Stark shift of 2,3-difluorotoluene at 2 kV/cm

Treat 2,3-difluorotoluene (SMILES Cc1cccc(F)c1F) as a rigid rotor with principal axes a, b and c, ignoring nuclear spin. Its calculated dipole (B3LYP/def2-SVPD) is 1.67 D along the a axis and 1.99 D along the b axis. With no angular momentum about the field, a state is a function of the field's direction n = (x, y, z) in the frame (a, b, c). In GHz, with its rounded rotational constants, a coupling of 0.5034 per D·kV/cm and L = −i n×∇ on the unit sphere,

H = 2.27 L_x² + 1.76 L_y² + 0.997 L_z² − 1.68x − 2y.

Bound its lowest eigenvalue E, and how well 2 kV/cm orients the dipole. All claims are about this model, not about experiment.

Bounds, including derived ones and any figure marked "at least", are rounded outwards (lower ones down, upper ones up), and the field term's minimum is rounded down. Gaps and percentages come from the printed bounds.

The field term alone gives E ≥ −2.61198. To use the kinetic energy, take Barta's bound E ≥ min Hψ/ψ with ψ = exp(k·n). The linear part of this local energy is (2.757k_x − 1.68)x + (3.267k_y − 2)y, when k_z = 0, and the rest is −2.27(n×k)_x² − 1.76(n×k)_y² − 0.997(n×k)_z². Cancelling the linear part, with k ≈ (0.609, 0.612, 0), proves E ≥ −1.505. The better choice k = (0.4, 0.43, 0) has

Hψ/ψ ≈ −0.5772x − 0.5952y − 0.1843x² + 0.343xy − 0.1595y² − 0.7013z².

Add 0.702(x² + y² + z² − 1), which is zero, and complete the squares:

0.5177(x + 0.3313y − 0.5575)² + 0.4857(y − 0.4159)² + 0.000677z² − 0.9469.

Done in exact fractions, this gives E ≥ −0.947.

From above, k = (0.52, 0.54, 0) has |⟨n⟩| = coth 2|k| − 1/(2|k|) = 0.437975, with |k| = 0.749667, and energy (0.437975/0.749667)(1.3785·0.52² + 1.6335·0.54² − 1.68·0.52 − 2·0.54). Hence E ≤ −0.6452.

For a convergent ladder, keep the spherical harmonics up to J, and within the rest replace the field term by its minimum, about −2.61198. That lowers H and leaves only shell J + 1 coupled; higher shells lie above 0.997(J + 2)(J + 3) − 2.61198. At J = 0 the coupled levels solve E = −1.68²/[3(0.145 − E)] − 2²/[3(0.655 − E)], the rest of shell 1 lies at 1.418, and the bound is the least of all these.

J | lower | Ritz (upper) | gap/|E| | time
0 | −1.4 | 0 | 215% | 4 ms
1 | −0.663 | −0.621 | 6.5% | 6 ms
2 | −0.65086 | −0.65046 | 0.061% | 6 ms
3 | −0.6507990 | −0.6507975 | 0.00023% | 6 ms
4 | −0.65079886 | −0.65079885 | 1.5×10⁻⁶% | 7 ms

So the exponentials miss E by 46% from below and 0.86% from above, and the ladder passes them at J = 1 and J = 2. Second-order perturbation theory, −(1.68²/2.757 + 2²/3.267)/3 = −0.7494, is too low by at least 0.098. Harmonic libration about the field, with quanta 2.282 and 3.280, gives half their sum less 2.61198, or 0.169, too high by at least 0.81. Taken alone, the dipole along a gives [−0.31542, −0.31541] and the dipole along b gives [−0.37730, −0.37729]; their sum is too low by at least 0.041.

E is concave in the field, and its slope against the relative field is −√(1.68² + 2²)⟨cos⟩, for the angle between dipole and field. At 1.98 and 2.02 kV/cm it is at least −0.639292 and −0.662377, against at most −0.650798 midway. So (−0.639292 + 0.650798)/0.01 ≤ √(1.68² + 2²)⟨cos⟩ ≤ (−0.650798 + 0.662377)/0.01, and for 2,3-difluorotoluene ⟨cos⟩ lies in [0.4405, 0.4434]. The last Ritz state has ⟨n⟩ = (0.309, 0.318, 0), uncertified, for a dipole along (0.643, 0.766, 0). The next eigenvalue of this H, 2.757 above E without a field, lies in [2.633193, 2.633194] by the last row's matrices, which is 3.28399 to 3.28400 above it.

Gaps and ratios use the printed bounds unless stated. Intermediate decimals and uncertified values are each rounded from full precision. The comparisons with E use the table's best bounds, which are tighter than the worked exponentials'.